The lowest ³P° level of Sc¹⁷⁺, by a homotopy in the repulsion

Sc¹⁷⁺ has four electrons around a clamped point nucleus of charge Z = 21. In the continuum, H = Σᵢ(pᵢ²/2 − 21/rᵢ) + Σᵢ<ⱼ 1/rᵢⱼ hartree. The sector ³P° has spin 1, L = 1 and odd parity, with multiplets at E₁ ≤ E₂ ≤ …. Enclose E₁, starting from the fact that E₅ and the levels below it are at least what they would be without repulsion.

Bounds on energies are rounded outwards (lower ones down, upper ones up). Gaps and distances come from the printed numbers.

In lengths 1/Z, H/Z² = H₀ + λV, where H₀ is hydrogenic, V is the repulsion and λ = 1/Z. As V ≥ 0, each level eₖ(λ) rises with λ, so a lower bound proved at one λ holds at all larger ones. Near λ = 0:
k | configuration | eₖ(0) | slope
1 | 1s²2s2p | −5/4 ≥ −1.25000 | 1.6241
2 | 98.4% 1s²2s3p, 1.2% 1s²2p3d and 0.4% 1s²2p3s | −85/72 ≥ −1.18056 | 1.3217
3 | 98.4% 1s²2p3s, 1.3% 1s²2p3d and 0.3% 1s²2s3p | −85/72 ≥ −1.18056 | 1.3699
4 | 97.6% 1s²2p3d, 1.3% 1s²2s3p and 1.1% 1s²2p3s | −85/72 ≥ −1.18056 | 1.4228
5 | 99.4% 1s²2s4p, 0.4% 1s²2p4d and 0.2% 1s²2p4s | −37/32 ≥ −1.15625 | 1.1966

Temple's inequality needs a lower bound on e₂ above the trial energy. To first order, e₁ passes e₂(0) at Z = 1.6241/0.06944 = 23.4. So we start higher, from ρ = e₅(0), and raise λ, if there's room, until the level beneath has nearly reached ρ. The Lehmann–Goerisch method, in ball arithmetic, then bounds all levels under ρ from below, and the best bound so far on the top one is the next ρ. The trial functions are sums of Gaussians exp(−Σ aᵢⱼ rᵢ·rⱼ) times one component of a vector u, with u linear in the rᵢ, projected on ³P°.

1. λ = 0.012, with ρ = −1.15625 ≤ e₅. First order would put e₄ at −1.1635. With 360 Gaussians (470 s) the Ritz values are −1.23064, −1.16479, −1.16422 and −1.16359, and the lower bounds −1.23088, −1.17248, −1.16752 and −1.16702. The top Ritz value is 0.00734 below ρ, and the new bound on e₄ is 0.00343 below that.
2. λ = 0.012, with ρ = −1.16702 ≤ e₄. First order would put e₃ at −1.1641. With 320 Gaussians (360 s) the Ritz values are −1.23065, −1.16480 and −1.16422. The last isn't below ρ, so the step fails, and we keep e₃ ≥ −1.16752.
3. λ = 0.012, with ρ = −1.16752 ≤ e₃. First order would put e₂ at −1.1647. With 280 Gaussians (280 s) the Ritz values are −1.23065 and −1.16480. The last isn't below ρ, so the step fails, and we keep e₂ ≥ −1.17248.

So E₂ ≥ −1.17248Z² for every Z ≤ 83.3. The chain has kept 33% of the distance from e₂(0) to e₅(0). With this ρ, one vector of 240 Gaussians, reoptimized for each Z, gives the following, where gaps are relative to the upper bound's rise above e₁(0).
Z | e₁ ≤ | distance below ρ | e₁ ≥ | gap
20 (Ca¹⁶⁺) | −1.171339 | −0.001141 | no bound | –
21 (Sc¹⁷⁺) | −1.174968 | 0.002488 | −1.175363 | 0.53%
22 (Ti¹⁸⁺) | −1.178278 | 0.005798 | −1.178437 | 0.22%
24 (Cr²⁰⁺) | −1.184093 | 0.011613 | −1.184167 | 0.11%

For Z = 21, multiplying by 441 gives −518.336 ≤ E₁ ≤ −518.160 and E₂ − E₁ ≥ 1.0. The bare e₂(0) would have been 0.0056 too low. No such chain can start above H₀'s continuum, which is no higher than −9/8 in this sector. To first order e₁ gets there at Z = 13.